13 repelling beads joined by 24 springs

Classical beads a to m move in a plane. Each of the springs ab, ak, al, am, bc, be, cd, cj, de, dh, ef, fg, fl, fm, gh, gi, gl, hi, hm, ij, ik, jk, jm, kl has the energy r²/2, and each of the 78 pairs of beads adds 1/r, r being their distance. Springs can cross. Enclose the lowest energy E₀.

Bounds are rounded outwards (lower ones down, upper ones up), the best c down, and energies in other dimensions up. Unless stated otherwise, gaps come from the printed bounds.

For any w > 0, 1/r ≥ m(w) − wr²/2 with m = (3/2)w^(1/3), and equality at w = 1/r³. Giving each pair a weight w leaves Σ m(w) plus a quadratic form in the positions, with the matrix Ω = L − L(w), where L is the springs' graph Laplacian and L(w) that of the weights. So Ω ⪰ 0 proves E₀ ≥ Σ m(w).

Equal weights. The degrees are 4, 3, 3, 3, 3, 4, 4, 4, 4, 4, 4, 4, 4, and det(λ − L) = λ(λ − 2)²(λ − 6)(λ² − 9λ + 19)³(λ³ − 11λ² + 33λ − 26). Its lowest nonzero root, 1.2485, must cover the eigenvalue 13w of L(w), so w = 0.09603 (rounded down) and E₀ ≥ 53.57.

Paths. There are 24, 42, 12 pairs at graph distances D = 1, 2, 3. Try w = c/D³. By Cauchy–Schwarz a pair's r² is at most D times the sum of r² along a shortest path, so it loads each spring there by c/D², shared equally among such paths. The loads, divided by c, are
ab cj dh ef: 1 + 5/4 + 3/9 = 2.5833
am fm hm jm: 1 + 4/4 + (2/3)/9 = 2.0741
bc be cd de: 1 + 3/4 + (7/3)/9 = 2.0093
ak al fg fl gh gi gl hi ij ik jk kl: 1 + 3/4 + 1/9 = 1.8611
Loads up to 1 keep Ω ⪰ 0, so c ≈ 0.3871. The unrounded c gives m ≈ 1.0932, 0.5466, 0.3644 and E₀ ≥ 53.56. Testing Ω directly allows c = 0.5397, for 59.84.

Free weights. E is convex in the Gram matrix of the beads, so its minimum in 12 dimensions is easy to find, and its unrounded distances give the best w, here rounded down.
pairs | D | r | w | m | r in 2D
ab cj dh ef | 1 | 1.540 | 0.273 | 0.9731 | 1.65–1.88
ak al fg fl gh hi ij jk | 1 | 1.265 | 0.493 | 1.1850 | 0.85–1.78
am fm hm jm | 1 | 1.326 | 0.428 | 1.1304 | 0.89–1.56
bc be cd de | 1 | 1.326 | 0.429 | 1.1313 | 0.91–1.59
gi gl ik kl | 1 | 1.285 | 0.47 | 1.1662 | 1.04–1.25
ac ae bf bj ch df dj eh | 2 | 2.143 | 0.101 | 0.6986 | 1.15–2.85
af aj fh hj | 2 | 1.676 | 0.212 | 0.8944 | 0.88–2.25
ag ai fi fk gj hk hl jl | 2 | 2.156 | 0.0997 | 0.6955 | 0.92–2.76
ah fj | 2 | 2.370 | 0.075 | 0.6326 | 1.85–2.69
bd ce | 2 | 1.875 | 0.151 | 0.7988 | 1.13–2.30
bk bl ci ck dg di eg el | 2 | 2.507 | 0.0635 | 0.5984 | 2.54–3.26
bm cm dm em | 2 | 1.908 | 0.143 | 0.7844 | 1.13–1.97
gk il | 2 | 1.818 | 0.166 | 0.8244 | 0.92–2.13
gm im km lm | 2 | 1.585 | 0.25 | 0.9449 | 0.94–1.86
ad bh cf ej | 3 | 2.610 | 0.0562 | 0.5746 | 1.44–3.25
bg bi cg cl dk dl ei ek | 3 | 2.948 | 0.039 | 0.5087 | 2.06–3.76
Ω has the diagonal 1.356, 1.112, 1.112, 1.112, 1.112, 1.356, 1.254, 1.356, 1.254, 1.356, 1.254, 1.254, 0.716, and exact elimination finds only the positive pivots 1.36, 0.722, 0.734, 0.794, 0.236, 0.450, 0.908, 0.259, 0.03, 0.08, 0.02, 0.005. So E₀ ≥ 64.39. Weights of 14 digits (0.01 s) give 64.44, and with the best of 150 descents in 2D,
64.44 ≤ E₀ ≤ 69.62.

Relative to the upper bound, the gap is 23% with equal weights, 23% with paths, 14% with the best c and 7.4% with free weights. The relaxed optimum spans 4 dimensions (numerically), with Σx² = 11.8, 6.22, 6.22, 0.719 along its principal axes. The trial has Σx² = 18.3, 9.99. Of the gap, from unrounded values, 2.4% is the quadratic form Ω, and the tangents lose 97.6%, led by the rows of ak (14.7%), af (14.4%) and ag (12.4%). The best energies found in 1D (94.27) and in 3D (64.58) obey the same bound.